Positive kernels for the spin-½ chain with XX couplings 1/r² and short-range Ising bonds

Each site n ∈ ℤ has a spin Sₙ of length ½ (ħ = 1), and

H = Σₙ Σᵣ J(r) (SˣₙSˣₙ₊ᵣ + SʸₙSʸₙ₊ᵣ) + Σₙ [−0.5 SᶻₙSᶻₙ₊₁],

with J(r) = 1/r² for every r ≥ 1. Bound the ground-state energy per site, e, with no cut-off on the range.

Bounds are rounded outwards (lower ones down, upper ones up), and each term of a lower bound, such as the self-energy, is rounded down. Gaps and percentages come from the printed numbers.

For a block of ℓ adjacent spins with total spin T, let Q(ℓ) = (Tˣ)² + (Tʸ)² ≥ 0. Summed over positions, it holds each pair at distance r < ℓ with weight 2(ℓ − r), and each [(Sˣₙ)² + (Sʸₙ)²] with weight ℓ. Since J = 1, 1/4, 1/9, 1/16, 1/25, 1/36, … is convex, the numbers a(ℓ) = [J(ℓ − 1) − 2J(ℓ) + J(ℓ + 1)]/2 are positive: a(4) = 47/3600, a(5) = 37/7200, a(6) ≈ 0.00243, a(7) ≈ 0.00129, …. Per site, the sum of a(ℓ)Q(ℓ) over ℓ ≥ 4 is ½G(0) [(Sˣₙ)² + (Sʸₙ)²] + Σᵣ G(r) [SˣₙSˣₙ₊ᵣ + SʸₙSʸₙ₊ᵣ], where G equals J for r ≥ 3 and continues inwards along a straight line, G(2) = 23/144, G(1) = 5/24 and G(0) = 37/144. G is called a positive kernel because this operator is nonnegative. Odd blocks have half-integer spin and Q ≥ 1/2, so it is even at least (1/2)[a(5) + a(7) + …] ≥ 0.0036.

Taking that operator out of H leaves J − G = 19/24 at r = 1 and 13/144 at r = 2, the short-range terms, and the self-energy −(37/288) [(Sˣₙ)² + (Sʸₙ)²] = −37/576. Apart from that constant, this is the sum of the translates of

K = (19/48) (Sˣ₁Sˣ₂ + Sʸ₁Sʸ₂ + Sˣ₂Sˣ₃ + Sʸ₂Sʸ₃) + (13/144) (Sˣ₁Sˣ₃ + Sʸ₁Sʸ₃) − (1/4) (Sᶻ₁Sᶻ₂ + Sᶻ₂Sᶻ₃),

and so at least K's lowest level per site. The sectors of K begin at −0.1977 for total Sᶻ = ±½ (3 states) and −0.125 for ±3/2 (1). So e ≥ −0.1977 − 0.0643 + 0.0036 = −0.2584.

A matrix-product state of bond dimension 24, with blocks of over 49 spins bounded piecewise by Cauchy–Schwarz, gives e ≤ −0.2309. It has ⟨Q(4)⟩ = 0.60, ⟨Q(5)⟩ = 0.87, ⟨Q(6)⟩ = 0.82, ⟨Q(7)⟩ = 1.06 and ⟨Q(12)⟩ = 1.44. Its Σ a(ℓ)[⟨Q(ℓ)⟩ − min Q(ℓ)] over 4 ≤ ℓ ≤ 49 is 0.0153, which is 56% of the gap from −0.2309 down to −0.2584.

Using only blocks with ℓ ≥ 6 gives G(0), …, G(4) ≈ 0.1011, 0.0889, 0.0767, 0.0644, 0.0522, so J − G ≈ 0.9111, 0.1733, 0.0467, 0.0103. Sharing each remaining term unevenly among its copies on five spins gives

K = 0.2 (Sˣ₁Sˣ₂ + Sʸ₁Sʸ₂) + 0.25555 (Sˣ₂Sˣ₃ + Sʸ₂Sʸ₃) + 0.25555 (Sˣ₃Sˣ₄ + Sʸ₃Sʸ₄) + 0.2 (Sˣ₄Sˣ₅ + Sʸ₄Sʸ₅) + 0.1 (Sˣ₁Sˣ₃ + Sʸ₁Sʸ₃) − 0.0267 (Sˣ₂Sˣ₄ + Sʸ₂Sʸ₄) + 0.1 (Sˣ₃Sˣ₅ + Sʸ₃Sʸ₅) + 0.02335 (Sˣ₁Sˣ₄ + Sʸ₁Sʸ₄) + 0.02335 (Sˣ₂Sˣ₅ + Sʸ₂Sʸ₅) + 0.0103 (Sˣ₁Sˣ₅ + Sʸ₁Sʸ₅) − 0.1 Sᶻ₁Sᶻ₂ − 0.15 Sᶻ₂Sᶻ₃ − 0.15 Sᶻ₃Sᶻ₄ − 0.1 Sᶻ₄Sᶻ₅.

The sectors of K begin at −0.2196 for total Sᶻ = ±½, −0.192 for ±3/2 and −0.125 for ±5/2. So e ≥ −0.2196 − 0.0253 (self-energy) + 0.0011 (odd blocks) − 0.0001 (rounding of the couplings) = −0.2439.

Below, couplings that fit in a cluster are bounded by minimizing over density matrices with equal left and right marginals. The longer ones are each set to their least value, −0.5 J(r), or absorbed in a kernel that equals J at those distances. It is the straight line, or an optimized one that may hold any squares of weighted sums of 25 adjacent spins and reweight the odd blocks. A gap is the distance to −0.2309 as a fraction of |e| ≈ 0.2309.

spins | ΣJ beyond the cluster | bond by bond | gap | straight line | gap | optimized | gap | its time
3 | 0.39 | −0.427 | 85% | −0.2583 | 12% | −0.256 | 11% | 0.07 s
4 | 0.28 | −0.410 | 78% | −0.255 | 10% | −0.254 | 10% | 0.1 s
5 | 0.22 | −0.345 | 49% | −0.2435 | 5.5% | −0.243 | 5.2% | 0.1 s
6 | 0.18 | −0.338 | 46% | −0.243 | 5.2% | −0.242 | 4.8% | 0.1 s
7 | 0.15 | −0.310 | 34% | −0.2382 | 3.2% | −0.2375 | 2.9% | 0.3 s
8 | 0.13 | −0.307 | 33% | −0.2377 | 2.9% | −0.2374 | 2.8% | 2 s

Altogether −0.2374 ≤ e ≤ −0.2309. The lower bound comes from the table's optimized entry for eight spins, by a separate certificate that is not printed. On eight spins the optimized kernel leaves a gap of 0.0065, 12 times smaller than the 0.0761 from bounding far bonds one by one. The kernels there, and the uncertified means of SˣₙSˣₙ₊ᵣ + SʸₙSʸₙ₊ᵣ, are:

r | J | straight-line G | optimized G | mean with the optimized G | in the trial state
0 | – | 0.042 | 0.032 | – | –
1 | 1.0 | 0.039 | 0.029 | −0.325 | −0.316
2 | 0.25 | 0.035 | 0.026 | 0.234 | 0.224
3 | 0.11 | 0.032 | 0.023 | −0.221 | −0.198
4 | 0.063 | 0.029 | 0.021 | 0.209 | 0.175
5 | 0.040 | 0.025 | 0.021 | −0.221 | −0.161
6 | 0.028 | 0.022 | 0.020 | 0.234 | 0.149
7 | 0.020 | 0.019 | 0.019 | −0.325 | −0.141